Raising a lower bound a few Pauli strings at a time: one C–N π bond of the molecule BC=N with its H4–B–C–N dihedral at 60°

The molecule CH₄BN (SMILES BC=N), turned about its B–C bond so that the dihedral H4–B–C–N is 60° (from 89°). Bond lengths in Å: C–N 1.27. We keep 2 electrons in 2 localized RHF/6-31G* orbitals, and freeze the other 20. Filled in the mean field: 1 = π(C–N). Empty: 2 = π*(C–N).

Let a_p and b_p remove an up and a down electron from orbital p, and E_pq = a_p†a_q + b_p†b_q. Then H = Σ h_pq E_pq + ½ Σ (pq|rs) (E_pq E_rs − δ_qr E_ps) is defined by these rounded integrals, with h_pq = h_qp and (pq|rs) = (qp|rs) = (rs|pq). Any others are set to zero. That can drop small repulsion integrals, apart from their mean field, which we add to h. With that and the rounding, this H is only a model of the active space. Energies are in millihartree.
h11 = −941, h22 = −585, h12 = 42
(11|11) = 499, (11|22) = 502, (22|22) = 545
(12|12) = 149
(11|12) = −42, (22|12) = −5

Number the spin orbitals so that c_p = a_p and c_(p+2) = b_p. The Jordan–Wigner transformation gives each a qubit, with c_j = Z_1⋯Z_(j−1)(X_j + iY_j)/2, so that its occupation is (1 − Z_j)/2. Then H is the average of this sum and its image under the exchange of up and down, j ↔ j + 2:
−837.5 + 264 Z1 − 115 Z2 + 18.5 Y1Y2 + 18.5 X1X2 + 176.5 Z1Z2 + 124.75 Z1Z3 + 251 Z1Z4 + 136.25 Z2Z4 + 21 Y1Y2Z3 + 21 X1X2Z3 + 2.5 Y1Y2Z4 + 2.5 X1X2Z4 + 37.25 Y1Y2Y3Y4 + 74.5 Y1Y2X3X4 + 37.25 X1X2X3X4

E₀ is the lowest energy of this finite-basis H for N↑ = 1 up and N↓ = 1 down electrons. ⟨H⟩ is linear in the moments, the expectation values of Pauli strings. As H is real, we can take the state to be real. Then strings with an odd number of Y's have moment zero, and so do those that change N↑ by an odd number. We also average the state over the exchange, so that images have the same moment. Minimizing ⟨H⟩ over all values of the moments that meet a chosen set of necessary conditions is a semidefinite program, and gives a lower bound (the moment or sum-of-squares hierarchy, or bootstrap).

The conditions that we impose are:
- Box bounds: every moment is within ±1.
- The square O†O has ⟨O†O⟩ ≥ 0 for every real combination O of the operators in a chosen basis, so that their moment matrix ⟨A†B⟩ is positive semidefinite. The basis can hold 1 and any string that is quadratic in the fermions: a single Z, or X or Y on each of two qubits with Z's between them, times i if it has one Y. The matrix has two blocks: mixed, for those that change N↑ by one, and same-spin, for the others. A moment enters the program when it first appears in H or in a condition, so a larger basis can bring new unknowns. So we test a candidate on the known part of its matrix, leaving out the operators whose products with it are new moments.
- Sum rules: ⟨(2N↑ − 2)P⟩ = ⟨(2N↓ − 2)P⟩ = 0 for every operator P that the basis can hold, where 2N↑ = 2 − Z1 − Z2 and 2N↓ = 2 − Z3 − Z4.

This H is small enough to diagonalize, so we do that first. To make a trial state, we take the main kets of the exact lowest state, and optimize and round their amplitudes. This trial state, which we don't normalize, gives an upper bound. Its kets give the qubits in order, with Z = 1 on 0 and Z = −1 on 1.
ψ = 100|1010⟩ − 19|0101⟩ + |0110⟩ + |1001⟩
Its energy is U ≈ −1411.405, and its correlation energy, counted from its first ket, is 28. By the gap we mean U minus the lower bound, and by a gain or loss a rise or fall of the lower bound. We also use E₀ to judge our progress and decide when to stop.

We start with these operators in the basis:
Block same-spin: 1
The bound is then −1626.0.

At each step we look for single operators or small groups that would rule out the current minimizer, and shortlist them, mainly by cheap estimates that use ψ. We try each candidate by solving again, and keep the one that raises the bound most per operator. Those that we show or work through are picked afterwards: the winner, and a sample that favours large gains and violations. Choices are made before rounding, and ties or very near ties are broken arbitrarily. Gains, losses and computed bounds follow from the rounded gaps, so a very small gain or loss shows as zero. Moments, matrix entries, weights and other diagnostics are each rounded from unrounded values, so they can disagree in the last digits, or show as zero when small. Numbers are computed in floating point unless they are called proved. Proved bounds are rounded outwards, and the windows between them come from the printed numbers, as do percentages. By the minimizer we mean the optimal moments, taken near their analytic centre if they aren't unique.

The dual solution is a certificate: it writes ⟨H⟩ as the bound plus nonnegative terms, such as weighted squares. A term's slack is its value in ψ, so the slacks add up to the gap and show where the bound, or ψ, falls short. In a tight certificate, an operator's square can therefore have a large weight only if the operator nearly annihilates ψ. A certificate's split into squares isn't unique, so squares that we quote in different places can come from different splits. In tables, O combines the new operators, and perhaps some already in the basis, so that its square has a negative average at the minimizer.

Step 1. The gap is 214.6. We try 23 candidates, and show 9.
The off-diagonal moments that lower the minimizer's energy most, relative to ψ, are ⟨Y1Y2X3X4⟩ = −1 (−0.37 in ψ; coefficient 74.5 in ⟨H⟩, counting every term with this moment), ⟨Y1Y2Y3Y4⟩ = −1 (−0.37 in ψ; coefficient 37.25 in ⟨H⟩), ⟨X1X2X3X4⟩ = −1 (−0.37 in ψ; coefficient 37.25 in ⟨H⟩) and ⟨Y1Y2Z3⟩ = −1 (−0.02 in ψ; coefficient 21 in ⟨H⟩).
add | O | ⟨O†O⟩ | in ψ | gain
iY1X2, Y1Y2, X3X4 | Y1Y2 + 0.9 X3X4 − 0.5 iY1X2 + 0.9 | −3.3 | 1.3 | 103.0
Y1Y2, iX1Y2, X3X4 | Y1Y2 + 0.9 X3X4 + 0.5 iX1Y2 + 0.9 | −3.3 | 1.3 | 103.0
Y1Y2, X3X4, iX3Y4 | X3X4 + 0.9 Y1Y2 + 0.5 iX3Y4 + 0.9 | −3.3 | 1.3 | 103.0
Y1Y2, X3X4, Z4 | Y1Y2 + 0.8 X3X4 − 0.8 Z4 + 1 | −5.1 | 1.2 | 55.5
X1X2, Z2, X3X4 | X3X4 + 0.8 X1X2 − 0.8 Z2 + 1 | −5.1 | 1.2 | 55.5
X1X2, Y3Y4, iX3Y4 | Y3Y4 + 0.9 X1X2 + 0.5 iX3Y4 + 0.9 | −3.3 | 1.3 | 103.0
X1X2, Y3Y4, Z4 | X1X2 + 0.8 Y3Y4 − 0.8 Z4 + 1 | −5.1 | 1.2 | 55.5
X1X2, X3X4, Z4 | X1X2 + 0.8 X3X4 − 0.8 Z4 + 1 | −5.1 | 1.2 | 55.5
Y1Z2Y3, iY1Z2Z3X4, iX2Y3 | Y1Z2Y3 − iY1Z2Z3X4 − iX2Y3 | −3.0 | 2.3 | 34.7
We keep iY1X2, Y1Y2 and X3X4. To see why iY1X2 and Y1Y2 go together, note that iY1X2|1010⟩ = Y1Y2|1010⟩. So this ket of ψ is annihilated by iY1X2 − Y1Y2. Its square averages to 0.14 in ψ, against 1.0 for iY1X2 alone. The new certificate has iY1X2 in the square of Y1Y2 − 0.98 iY1X2 + 0.19 X3X4 + 0.08, with weight 194.

Step 2. The gap is 111.6. We try 23 candidates.
Off the diagonal, the energy is lowered most by ⟨Y1Y2Y3Y4⟩ = −1 (−0.37 in ψ; coefficient 37.25 in ⟨H⟩), ⟨X1X2X3X4⟩ = −1 (−0.37 in ψ; coefficient 37.25 in ⟨H⟩), ⟨Y1Y2Z3⟩ = −1 (−0.02 in ψ; coefficient 21 in ⟨H⟩) and ⟨X1X2Z3⟩ = −1 (−0.02 in ψ; coefficient 21 in ⟨H⟩).
As a check, we then solve for each operator not yet in block same-spin, with these gains: Z1 → 19.0; X1X2 → 28.6; iX1Y2 → 0.0; Z2 → 19.0; Z3 → 19.5; iY3X4 → 0.0; Y3Y4 → 28.6; iX3Y4 → 0.0; Z4 → 19.5.
The best of these is also the best of our candidates. We keep X1X2. Note that X1X2|1010⟩ = Y1Y2|1010⟩. So this ket of ψ is annihilated by X1X2 − Y1Y2. Its square averages to 0 in ψ, against 1.0 for X1X2 alone. The new certificate has X1X2 in the square of X1X2 − 0.86 Y1Y2 − 0.13 iY1X2 + 0.04 X3X4 + …, with weight 483, and its cross terms with X1X2 supply all of the coefficient 37.25 of ⟨X1X2X3X4⟩ in ⟨H⟩.

Step 3. The gap is 83.0. We try 23 candidates, and show 7.
(a) The minimizer has ⟨Y1Y2Z3⟩ = −1 (−0.02 in ψ; coefficient 21 in ⟨H⟩) and ⟨Y1Y2Y3Y4⟩ = −1 (−0.37 in ψ; coefficient 37.25 in ⟨H⟩). For O = iY1Z2X3 − 0.7 iX1Z2Z3Y4 + 0.7 iX2Z3Y4,
⟨O†O⟩ = 1.98 + 1.4⟨Y1Y2Z3⟩ + 1.4⟨Y1Y2Y3Y4⟩ = 1.98 − 1.40 − 1.40 = −0.82, against 1.4 in ψ.
Adding iY1Z2X3, iX1Z2Z3Y4 and iX2Z3Y4 would constrain ⟨Y1Y2Y3Y4⟩ and ⟨Y1Y2Z3⟩, whose box-bound terms have slack 24 + 9 = 33. They gain 14.1.
(b) The minimizer has ⟨Z1⟩ = −0.96, ⟨Z2⟩ = 0.96 and ⟨Y1Y2⟩ = −0.06. For O = Y1Y2 + Z3 − 0.6 iY1X2 + 0.6,
⟨O†O⟩ = 2.72 + 2⟨Y1Y2Z3⟩ − 1.2⟨Z2⟩ + 1.2⟨Y1Y2⟩ + 1.2⟨Z1⟩ = 2.72 − 2.00 − 1.15 − 0.07 − 1.15 = −1.65, against 0.46 in ψ.
Adding Z3 would constrain ⟨Y1Y2Z3⟩ and ⟨X1X2Z3⟩, whose box-bound terms have slack 9 + 9 = 18. It gains 37.8.
Gains from other candidates: Z1, Z2 and Z4 → 56.2; Z1 and Z4 → 56.2; Z2 → 18.8; Z2, Z3 and Z4 → 56.2; Z4 → 37.8.
We keep Z3. The new certificate has Z3 in the square of iY1X2 − 0.52 Y1Y2 − 0.52 X1X2 − 0.1 Z3 + …, with weight 180, and its cross terms with Z3 supply 18 of the coefficient 21 of ⟨Y1Y2Z3⟩ in ⟨H⟩.

Step 4. The gap is 45.2. We try 22 candidates, and show 9.
Terms with most slack, taking at most one from each block: 37(1 + ⟨Y1Y2Y3Y4⟩) has 24; 3.3(1 + ⟨Z1Z3⟩) has 7.
Off the diagonal, the energy is lowered most by ⟨Y1Y2Y3Y4⟩ = −1 (−0.37 in ψ; coefficient 37.25 in ⟨H⟩).
The minimizer has ⟨Z1Z3⟩ = −1 (1.00 in ψ) and ⟨Z1⟩ = −0.96. For O = Z1 + Z3 + 1,
⟨O†O⟩ = 3 + 2⟨Z1Z3⟩ + 4⟨Z1⟩ = 3.00 − 2.00 − 3.84 = −2.84, against 1.3 in ψ.
Adding Z1 would constrain ⟨Z1Z3⟩, whose box-bound term has slack 6.7. It gains 18.4.
Other candidates:
add | O | ⟨O†O⟩ | in ψ | gain
Z1, Z2, Z4 | Z4 − 0.6 Z1 + 0.6 Z2 − 1 | −3.2 | 1.7 | 18.4
Z2 | Z2 − Z3 − 1 | −2.8 | 1.3 | 18.4
Y3Y4 | Y1Y2 − 0.7 iY1X2 + 0.7 Y3Y4 | −0.76 | 0.16 | 25.1
iY1Z2X3, X1Z2X3, iX2Z3Y4 | iY1Z2X3 − 0.7 X1Z2X3 + 0.7 iX2Z3Y4 | −0.76 | 0.16 | 25.0
iY1Z2Z3X4, Y1Z2Z3Y4, X1Z2Z3X4 | iY1Z2Z3X4 − Y1Z2Z3Y4 − X1Z2Z3X4 | −2.8 | 1.3 | 18.2
iY1Z2Z3X4, Y1Z2Z3Y4, X2X3 | Y1Z2Z3Y4 − 0.7 iY1Z2Z3X4 − 0.7 X2X3 | −0.76 | 0.16 | 25.0
Y1Z2Z3Y4, iX1Z2Z3Y4, X2X3 | Y1Z2Z3Y4 + 0.7 iX1Z2Z3Y4 − 0.7 X2X3 | −0.76 | 0.16 | 25.0
Y1Z2Z3Y4, X2X3, iX2Y3 | X2X3 − 0.7 Y1Z2Z3Y4 − 0.7 iX2Y3 | −0.76 | 0.16 | 25.0
We keep Y3Y4. Note that Y3Y4|1010⟩ = X3X4|1010⟩. So this ket of ψ is annihilated by Y3Y4 − X3X4. Its square averages to 0 in ψ, against 1.0 for Y3Y4 alone. The new certificate has Y3Y4 in the square of Y3Y4 − 0.94 X3X4 − 0.16 iY1X2 + 0.08 Y1Y2 + …, with weight 223, and its cross terms with Y3Y4 supply all of the coefficient 37.25 of ⟨Y1Y2Y3Y4⟩ in ⟨H⟩.

Step 5. The gap is 20.13. We try 22 candidates, and show 10.
Terms with most slack: 3.3(1 + ⟨Z1Z3⟩) has 7; 3.3(1 − ⟨Z1Z4⟩) has 7; 3.3(1 + ⟨Z2Z4⟩) has 7.
(a) The minimizer has ⟨Z1Z3⟩ = −1 (1.00 in ψ) and ⟨Z1⟩ = −0.93. For O = Z1 + Z3 + 1,
⟨O†O⟩ = 3 + 2⟨Z1Z3⟩ + 4⟨Z1⟩ = 3.00 − 2.00 − 3.72 = −2.72, against 1.3 in ψ.
Adding Z1 would constrain ⟨Z1Z3⟩, whose box-bound term has slack 6.7. It gains 17.35.
(b) The minimizer has ⟨Z2Z4⟩ = −1 (1.00 in ψ) and ⟨Z2⟩ = 0.93. For O = iY2Z3X4 − Y2Z3Y4 + iX2Z3Y4,
⟨O†O⟩ = 3 − 4⟨Z2⟩ + 2⟨Z2Z4⟩ = 3.00 − 3.72 − 2.00 = −2.72, against 1.3 in ψ.
Adding iY2Z3X4, Y2Z3Y4 and iX2Z3Y4 would constrain ⟨Z2Z4⟩, whose box-bound term has slack 6.7. They gain 17.00.
Gains from other candidates: Z2 → 17.35; iY1Z2X3, Y1Z2Y3 and X1Z2X3 → 17.00; iY1Z2X3, X1Z2X3 and iX1Z2Y3 → 17.00; Y1Z2Z3Y4, X1Z2Z3X4 and iX1Z2Z3Y4 → 17.00; iY2X3, Y2Y3 and iX2Y3 → 17.00; Y2Y3, X2X3 and iX2Y3 → 17.00; iY2Z3X4, Y2Z3Y4 and X2Z3X4 → 17.00; Y2Z3Y4, X2Z3X4 and iX2Z3Y4 → 17.00.
We keep Z1. Note that Z1|1010⟩ = −|1010⟩. So this ket of ψ is annihilated by Z1 + 1. Its square averages to 0.14 in ψ, against 1.0 for Z1 alone. The new certificate has Z1 in the square of iY1X2 − 0.54 Y1Y2 − 0.39 Z1 − 0.22 Y3Y4 − 0.7 + …, with weight 33, and its cross terms with Z1 supply 5.6 of the coefficient 21 of ⟨Y1Y2Z3⟩ in ⟨H⟩.

Step 6. The gap is 2.783.
Terms with most slack: the square of iY1X2 − 0.54 Y1Y2 − 0.54 X1X2 − 0.78 + … with weight 27 has 2.6.
Off the diagonal, the energy is lowered most by ⟨Y1Y2X3X4⟩ = −0.399 (−0.366 in ψ; coefficient 74.5 in ⟨H⟩), ⟨Y1Y2Y3Y4⟩ = −0.399 (−0.366 in ψ; coefficient 37.25 in ⟨H⟩), ⟨X1X2X3X4⟩ = −0.399 (−0.366 in ψ; coefficient 37.25 in ⟨H⟩) and ⟨Y1Y2⟩ = 0.009 (0.016 in ψ; coefficient 18.5 in ⟨H⟩).
We find no single operator or small group that rules out the minimizer.
A larger group can help where its members can't. So when progress is slow, we may also add many of a block's operators at once, and repeatedly drop those that the certificate needs least. Of the groups along the way that are small enough for one step (never over 14) and keep over 15% of the gain that the pruning starts with, we take the one that gains most per operator. Blocks that lack fewer than four operators are left out. A dash means that the operators added gain too little to be worth pruning, or that pruning left no such group.
block | missing operators | gain from all | group left by pruning | its gain | per operator
same-spin | 5 | 0.000 | – | – | –
mixed | 16 | 2.773 | iY1Z2X3, iX1Z2Y3, X1Z2Z3X4, iY2Z3X4, Y2Z3Y4, iX2Y3, iX2Z3Y4 | 2.773 | 0.396
We keep iY1Z2X3, iX1Z2Y3, X1Z2Z3X4, iY2Z3X4, Y2Z3Y4, iX2Y3 and iX2Z3Y4.

With 14 operators added, the bound is −1411.415 and the gap is 0.010. We stop here, because little is left to gain in this way.

Putting every allowed operator into the basis would leave a gap of 0.010.

To see which of the first 5 choices still matter, we take each out of the final basis in turn:
operators | gain when added | loss if removed now
iY1X2, Y1Y2, X3X4 | 103.0 | 53.8
X1X2 | 28.6 | 0.000
Z3 | 37.8 | 0.966
Y3Y4 | 25.1 | 0.000
Z1 | 17.35 | 0.159

A cheaper search takes the candidate with the highest score per operator at each step, without trying the others. Let −v be the lowest eigenvalue that the candidate's block would have at the minimizer, and s the average in ψ of that eigenvector's square. From the same start, each score picks up to 14 operators, and stops sooner if it finds no candidate that fits. These are its picks, and the gap after each:
By the violation v: Z1, Y1Y2 and Z3 → 140.9; X3X4 → 121.7; iY1X2 → 54.5; Y3Y4 → 26.77; X1X2 → 2.783.
By the relative violation v/(v + s): Z1 and Y3Y4 → 177.6; X3X4 → 142.4; Z3 → 122.6; iY3X4 → 120.6; Y1Y2 → 26.77; X1X2 → 2.783.
By their product v²/(v + s): Z1, Y1Y2 and Y3Y4 → 159.1; Z3 → 139.1; X1X2 → 121.5; iY1X2 → 26.77; X3X4 → 2.783.
The search above, which also added many operators at once and pruned them, left 0.010 after 14 operators.

For a proof in whole numbers, we take the conditions that we chose, and leave out operators or split blocks wherever that loses little. We then search for whole numbers near their sum-of-squares certificate for 40⟨H⟩, by lattice reduction and simulated annealing, having found nothing good enough for 20⟨H⟩. Each Gram matrix W below is given by its lower triangle. It is positive semidefinite, since in Gaussian elimination every pivot is positive, and so Σ W_AB ⟨A†B⟩ ≥ 0.

Y1Y2: 49136
X1X2: −45065 44218
iY1X2: −3754 775 2753
X3X4: 1490 −317 −1084 427
Z3: 353 524 −810 319 257
Z1: −176 −594 711 −280 −229 205
Pivots: 49136, 2887, 0.38, 0.17, 4.5, 0.35

Y2Z3Y4: 4291
iY2Z3X4: −2687 2094
iX2Z3Y4: −1914 793 1254
iX1Z2Y3: −984 1062 0 719
iY1Z2X3: −701 0 745 −325 593
X1Z2Z3X4: −72 29 48 0 28 2
iX2Y3: −50 54 0 37 −17 0 2
Pivots: 4291, 411, 0.52, 10, 0.16, 0.08, 0.05

Sum rules: (2N↑ − 2)(−12110 + 129310 Z1 + 740 iY1X2 − 6129 Z3 − 100 Y3Y4 − 352 X3X4 − 3911 Z4)
Subtract the averages of all these from 40⟨H⟩. For example, these coefficients of 40⟨H⟩ split as follows:
⟨Y1Y2⟩: 740 = 740 (sum rules)
⟨X1X2⟩: 740 = 1422 (same-spin) + 58 (mixed) − 740 (sum rules)
⟨Y1Y2Z3⟩: 840 = 706 (same-spin) + 34 (mixed) + 100 (sum rules)
⟨X1X2Z3⟩: 840 = 488 (same-spin) + 352 (sum rules)
⟨Y1Y2Y3Y4⟩: 1490 = 1490 (mixed)
⟨Y1Y2X3X4⟩: 2980 = 2980 (same-spin)
⟨Y1Y2Z4⟩: 100 = 100 (sum rules)
⟨X1X2X3X4⟩: 1490 = −634 (same-spin) + 2124 (mixed)
⟨X1X2Z4⟩: 100 = −252 (mixed) + 352 (sum rules)
The remainder is −10141 + 46240⟨Z1Z2⟩ − 31⟨Z1Z3⟩ − 47⟨Z2Z4⟩, which by the box bounds is at least −56459.
So E₀ ≥ −56459/40. The computed bound was −1411.415, so this shorter proof gives up 0.060.

With the trial state, we have proved −1411.475 ≤ E₀ ≤ −1411.404, a window of 0.071, or 0.25% of ψ's correlation energy. Our earlier diagonalization gave E₀ ≈ −1411.415, so the lower bound is off by 0.060 and the upper by 0.011.